Three proposed lower bounds for Am⁴⁰⁺

In atomic units and in the continuum, 55 electrons around a fixed charge 95 have H = Σ (pᵢ²/2 − 95/rᵢ) + Σ 1/rᵢⱼ, with 1485 pairs. E is the lowest energy.
Test these claims.
(a) The shells hold 2, 8, 18, 27. Each electron is screened by those in lower shells and by half of the others in its own, so E ≥ −2·94.5²/2 − 8·89.5²/8 − 18·76.5²/18 − 27·54²/32.
(b) Bazley's projection gives a pair a repulsion of at least 304/7, from ⟨r₁₂⟩ = 7/304. With 1485 pairs added to the bare shells, E ≥ −(9025/2)·(2 + 8/4 + 18/9 + 27/16) + 1485·304/7.
(c) 1/rᵢⱼ ≥ 1/(rᵢ + rⱼ) ≥ (1/rᵢ + 1/rⱼ)/4 reduces the nuclear charge by 54/4, and filling shells gives E ≥ −81.5²·(2 + 8/4 + 18/9 + 27/16)/2.

Final and intermediate bounds are rounded outwards (lower ones down, upper ones up) unless marked otherwise. The gap comes from the printed bounds.

1. A trial state. For this bound, take the filling 1s² 2p⁶ 2s² 3d¹⁰ 3s² 3p⁶ 4f¹⁴ 4s² 4p⁶ 4d⁵, which needn't be the atom's own. Average over determinants and drop exchange. By Newton's theorem each pair repels by at most ⟨1/r⟩ of its later member, so each subshell sees a point charge Z* and can be hydrogenic. Within a nodeless one there is a further factor 1 − C(4n, 2n)/16ⁿ, at most 5/8 for 1s, 0.73 for 2p, 0.78 for 3d and 0.81 for 4f. Some combination of hydrogenic 3d and 4d is orthogonal to the 3d already chosen, and serves as 4d with energy at most −Z*²/32; likewise for 2s, 3s, 3p, 4s and 4p.
1s²: Z* = 95 − 5/16 = 94.6875, energy −2·94.6875²/2 ≤ −8965
2p⁶: Z* = 95 − 2 − 2.5·0.73 = 91.175, energy −6·91.175²/8 ≤ −6234
2s²: Z* = 95 − 8 − 0.5 = 86.5, energy −2·86.5²/8 ≤ −1870
3d¹⁰: Z* = 95 − 10 − 4.5·0.78 = 81.49, energy −10·81.49²/18 ≤ −3689
3s²: Z* = 95 − 20 − 0.5 = 74.5, energy −2·74.5²/18 ≤ −616
3p⁶: Z* = 95 − 22 − 2.5 = 70.5, energy −6·70.5²/18 ≤ −1656
4f¹⁴: Z* = 95 − 28 − 6.5·0.81 = 61.735, energy −14·61.735²/32 ≤ −1667
4s²: Z* = 95 − 42 − 0.5 = 52.5, energy −2·52.5²/32 ≤ −172
4p⁶: Z* = 95 − 44 − 2.5 = 48.5, energy −6·48.5²/32 ≤ −441
4d⁵: Z* = 95 − 50 − 2 = 43, energy −5·43²/32 ≤ −288
The sum is −25598, and rounding up, E ≤ −25590.

2. A bound that holds. Without repulsion the levels −9025/(2n²) fill as 2, 8, 18, 27, so E ≥ −(9025/2)·(2 + 8/4 + 18/9 + 27/16) ≥ −34690.

3. The claims.
(a) comes to −25260 (rounded down), and is false: the trial state lies at least 330 below it. Newton's theorem makes that the most screening, not the least, so the number is an upper bound.
(b) comes to 29800 (rounded down), and is false: the trial state lies at least 55390 below it. The projection only counts pairs with both electrons in 1s, and at most one of the 1485 is there.
(c) comes to −25540 (rounded down), and is false: the trial state lies at least 50 below it. The second inequality is reversed: at the radii 1/95 and 16/95 its sides are 5.59 and 25.2.

Result: −34690 ≤ E ≤ −25590. The gap is 35.6% of the trial state's total binding, 25590.